Sums of squares for a spin-½ chain with XZ, ZX, X and Z terms

Each site n ∈ ℤ has a spin ½, with Pauli matrices Xₙ, Yₙ, Zₙ, and

H = Σₙ [XₙZₙ₊₁ + ZₙXₙ₊₁ − 0.5 Xₙ − 0.25 Zₙ].

Bound the ground-state energy per site, e, by writing H as a constant plus squares.

Bounds are rounded outwards (lower ones down, upper ones up), but values after ≈ are rounded to the nearest. Gaps come from the printed numbers.

Term by term, e ≥ −2.75. Anticommuting terms do better, with a term shared among its translates where that helps: (−0.5X₁ − 0.25Z₁)² = 0.3125, (0.5X₁Z₂ + 0.5X₂Z₃)² = 0.5 and (0.5Z₁X₂ + 0.5Z₂X₃)² = 0.5, so e ≥ −√0.3125 − √0.5 − √0.5 ≥ −1.974.

A square A†A has a nonnegative mean, and a Pauli string's lies in [−1, 1]. Write ≃ for equality once summed over translates.
A = 2 − X₂ + X₁Z₂ + X₂Z₃ has A†A = 7 − 4X₂ − 2Z₃ + 4X₁Z₂ + 4X₂Z₃ ≃ 7 − 4X₁ − 2Z₁ + 8X₁Z₂.
The summand of H is then ≃ 0.125 A†A − 0.875 + Z₁X₂, so e ≥ −0.875 − 1 = −1.875.

A better choice:
B = 10 − 3X₂ + 7X₁Z₂ + 5X₂Z₃ has B†B = 183 − 60X₂ − 30Z₃ + 140X₁Z₂ + 100X₂Z₃ ≃ 183 − 60X₁ − 30Z₁ + 240X₁Z₂.
C = 10 − 3X₂ + 5Z₁X₂ + 7Z₂X₃ has C†C = 183 − 30Z₁ − 60X₂ + 100Z₁X₂ + 140Z₂X₃ ≃ 183 − 60X₁ − 30Z₁ + 240Z₁X₂.
The summand of H is then ≃ (1/240) B†B + (1/240) C†C − 61/40, so e ≥ −61/40 ≈ −1.5250.

Matrix-product states of bond dimension χ give e ≤ −1.4110 (χ = 2), −1.4167 (χ = 4) and −1.4168 (χ = 8 to 32). From its unrounded means, the best has ⟨B†B⟩ = 13 and ⟨C†C⟩ = 13. With their weights these contribute 0.054 + 0.054 = 0.108, which up to rounding is its excess over −61/40. The best product state found has −1.2104, which puts the correlation energy at about 0.2064. Gaps to −1.4168 below are fractions of that.

A semidefinite program finds the best squares built from all strings, of limited length, in a window of sites, with leftover terms of H bounded by their size:

most factors | most sites spanned | window | strings | e ≥ | gap | time
1 | 1 | 4 | 13 | −2.032 | 298% | 0.01 s
1 | 1 | 12 | 37 | −2.032 | 298% | 0.02 s
2 | 2 | 4 | 40 | −1.473 | 27% | 0.02 s
2 | 2 | 10 | 112 | −1.4225 | 2.8% | 0.3 s
2 | 3 | 6 | 100 | −1.428 | 5.4% | 0.2 s
3 | 3 | 4 | 112 | −1.473 | 27% | 0.2 s
3 | 3 | 6 | 208 | −1.4256 | 4.3% | 2 s
2 | 3 | 10 | 184 | −1.4193 | 1.2% | 2 s

So −1.4193 ≤ e ≤ −1.4168. The lower bound comes from the row (2, 3, 10), by a separate certificate that is not printed. The row (2, 2, 10) falls from −1.4225 to −1.441 when the squares may not use Yₙ anywhere, −1.434 without ZₙZₙ₊₁, −1.432 without Zₙ, −1.430 without XₙXₙ₊₁, −1.4266 without Xₙ, −1.4237 without the identity, −1.4234 without XₙZₙ₊₁ and −1.4234 without ZₙXₙ₊₁. Other strings, which it uses no more than these, were not tested.

uncertified mean | best row's optimum | trial state
XₙZₙ₊₁ | −0.620 | −0.617
ZₙXₙ₊₁ | −0.620 | −0.617
Xₙ | 0.603 | 0.618
Zₙ | −0.491 | −0.506